Envelope bounds from Coulomb and oscillator tangents

(a) A particle in three dimensions has H = −∇² + V with V = r²/2 + ln(r + 1)/2 (ħ²/2m = 1). E(n, ℓ) is the level with n radial nodes and angular momentum ℓ. Enclose E(0, 2), E(0, 4) and E(1, 5).
(b) As in (a), with V = 2r² + ln(r + 1)/2.
(c) As in (a), with V = 4r² + ln(r + 1)/2.

Bounds are rounded outwards (lower ones down, upper ones up). Percentage gaps come from the rounded numbers as printed.

(a) Here V′ = r + 1/(2(r + 1)), and
  (r²V′)′ = r(r + 2)/(2(r + 1)²) + 3r² ≥ 0
  (V′/r)′ = −(2r + 1)/(2r²(r + 1)²) ≤ 0
So V is convex in −1/r and concave in r². It lies above each tangent A − Z/r, with levels A − Z²/(2n + 2ℓ + 2)², and below each tangent B + ω²r², with levels B + ω(4n + 2ℓ + 3).

E(0, 2). The best Coulomb contact solves r³V′ = 18, near r = 2.02. At r = 2, Z = r²V′ = 26/3 and A = V + rV′ = 19/3 + (1/2) ln 3, so E ≥ 19/3 + (1/2) ln 3 − (13/9)² > 4.79. For the oscillator r³V′ = 49/2 near 2.19. At r = 7/3, ω² = V′/(2r) = 149/280 and B = V − rV′/2 = ln(10/3)/2 − 7/40, so E ≤ ln(10/3)/2 − 7/40 + 7√(149/280) < 5.54.

E(0, 4). The best Coulomb contact solves r³V′ = 50, near r = 2.63. At r = 8/3, Z = r²V′ = 5920/297 and A = V + rV′ = 364/33 + ln(11/3)/2, so E ≥ 364/33 + ln(11/3)/2 − (592/297)² > 7.70. For the oscillator r³V′ = 121/2 near 2.76. At r = 8/3, ω² = V′/(2r) = 185/352 and B = V − rV′/2 = ln(11/3)/2 − 2/11, so E ≤ ln(11/3)/2 − 2/11 + 11√(185/352) < 8.45.

E(1, 5). The best Coulomb contact solves r³V′ = 98, near r = 3.12. At r = 3, Z = r²V′ = 225/8 and A = V + rV′ = 111/8 + (1/2) ln 4, so E ≥ 111/8 + (1/2) ln 4 − (225/112)² > 10.53. For the oscillator r³V′ = 289/2 near 3.44. At r = 7/2, ω² = V′/(2r) = 65/126 and B = V − rV′/2 = ln(9/2)/2 − 7/36, so E ≤ ln(9/2)/2 − 7/36 + 17√(65/126) < 12.77.

The bounds, and their gap as a share of the state's kinetic energy, are
level | lower | upper | numerical (uncertified) | kinetic energy (uncertified) | gap
E(0, 2) | 4.79 | 5.54 | 5.511 | 2.56 | 29%
E(0, 4) | 7.70 | 8.45 | 8.427 | 3.98 | 19%
E(1, 5) | 10.53 | 12.77 | 12.736 | 6.11 | 37%

(b) Here V′ = 4r + 1/(2(r + 1)), and
  (r²V′)′ = r(r + 2)/(2(r + 1)²) + 12r² ≥ 0
  (V′/r)′ = −(2r + 1)/(2r²(r + 1)²) ≤ 0
So V is convex in −1/r and concave in r².

E(0, 2). The best Coulomb contact solves r³V′ = 18, near r = 1.44. At r = 3/2, Z = r²V′ = 279/20 and A = V + rV′ = 69/5 + ln(5/2)/2, so E ≥ 69/5 + ln(5/2)/2 − (93/40)² > 8.85. For the oscillator r³V′ = 49/2 near 1.56. At r = 3/2, ω² = V′/(2r) = 31/15 and B = V − rV′/2 = ln(5/2)/2 − 3/20, so E ≤ ln(5/2)/2 − 3/20 + 7√(31/15) < 10.38.

E(0, 4). The best Coulomb contact solves r³V′ = 50, near r = 1.87. At r = 11/6, Z = r²V′ = 46343/1836 and A = V + rV′ = 1045/51 + ln(17/6)/2, so E ≥ 1045/51 + ln(17/6)/2 − (46343/18360)² > 14.63. For the oscillator r³V′ = 121/2 near 1.96. At r = 2, ω² = V′/(2r) = 49/24 and B = V − rV′/2 = (1/2) ln 3 − 1/6, so E ≤ (1/2) ln 3 − 1/6 + 11√(49/24) < 16.11.

E(1, 5). The best Coulomb contact solves r³V′ = 98, near r = 2.22. At r = 9/4, Z = r²V′ = 9639/208 and A = V + rV′ = 3195/104 + ln(13/4)/2, so E ≥ 3195/104 + ln(13/4)/2 − (1377/416)² > 20.35. For the oscillator r³V′ = 289/2 near 2.44. At r = 5/2, ω² = V′/(2r) = 71/35 and B = V − rV′/2 = ln(7/2)/2 − 5/28, so E ≤ ln(7/2)/2 − 5/28 + 17√(71/35) < 24.67.

The bounds, and their gap as a share of the state's kinetic energy, are
level | lower | upper | numerical (uncertified) | kinetic energy (uncertified) | gap
E(0, 2) | 8.85 | 10.38 | 10.353 | 5.02 | 30%
E(0, 4) | 14.63 | 16.11 | 16.088 | 7.86 | 19%
E(1, 5) | 20.35 | 24.67 | 24.633 | 12.1 | 36%

(c) Here V′ = 8r + 1/(2(r + 1)), and
  (r²V′)′ = r(r + 2)/(2(r + 1)²) + 24r² ≥ 0
  (V′/r)′ = −(2r + 1)/(2r²(r + 1)²) ≤ 0
So V is convex in −1/r and concave in r².

E(0, 2). The best Coulomb contact solves r³V′ = 18, near r = 1.22. At r = 5/4, Z = r²V′ = 575/36 and A = V + rV′ = 685/36 + ln(9/4)/2, so E ≥ 685/36 + ln(9/4)/2 − (575/216)² > 12.3. For the oscillator r³V′ = 49/2 near 1.32. At r = 4/3, ω² = V′/(2r) = 457/112 and B = V − rV′/2 = ln(7/3)/2 − 1/7, so E ≤ ln(7/3)/2 − 1/7 + 7√(457/112) < 14.5.

E(0, 4). The best Coulomb contact solves r³V′ = 50, near r = 1.58. At r = 8/5, Z = r²V′ = 54048/1625 and A = V + rV′ = 10084/325 + ln(13/5)/2, so E ≥ 10084/325 + ln(13/5)/2 − (27024/8125)² > 20.4. For the oscillator r³V′ = 121/2 near 1.65. At r = 5/3, ω² = V′/(2r) = 649/160 and B = V − rV′/2 = ln(8/3)/2 − 5/32, so E ≤ ln(8/3)/2 − 5/32 + 11√(649/160) < 22.5.

E(1, 5). The best Coulomb contact solves r³V′ = 98, near r = 1.87. At r = 9/5, Z = r²V′ = 165321/3500 and A = V + rV′ = 27441/700 + ln(14/5)/2, so E ≥ 27441/700 + ln(14/5)/2 − (165321/49000)² > 28.3. For the oscillator r³V′ = 289/2 near 2.06. At r = 2, ω² = V′/(2r) = 97/24 and B = V − rV′/2 = (1/2) ln 3 − 1/6, so E ≤ (1/2) ln 3 − 1/6 + 17√(97/24) < 34.6.

The bounds, and their gap as a share of the state's kinetic energy, are
level | lower | upper | numerical (uncertified) | kinetic energy (uncertified) | gap
E(0, 2) | 12.3 | 14.5 | 14.40 | 7.07 | 31%
E(0, 4) | 20.4 | 22.5 | 22.48 | 11.1 | 19%
E(1, 5) | 28.3 | 34.6 | 34.53 | 17.1 | 37%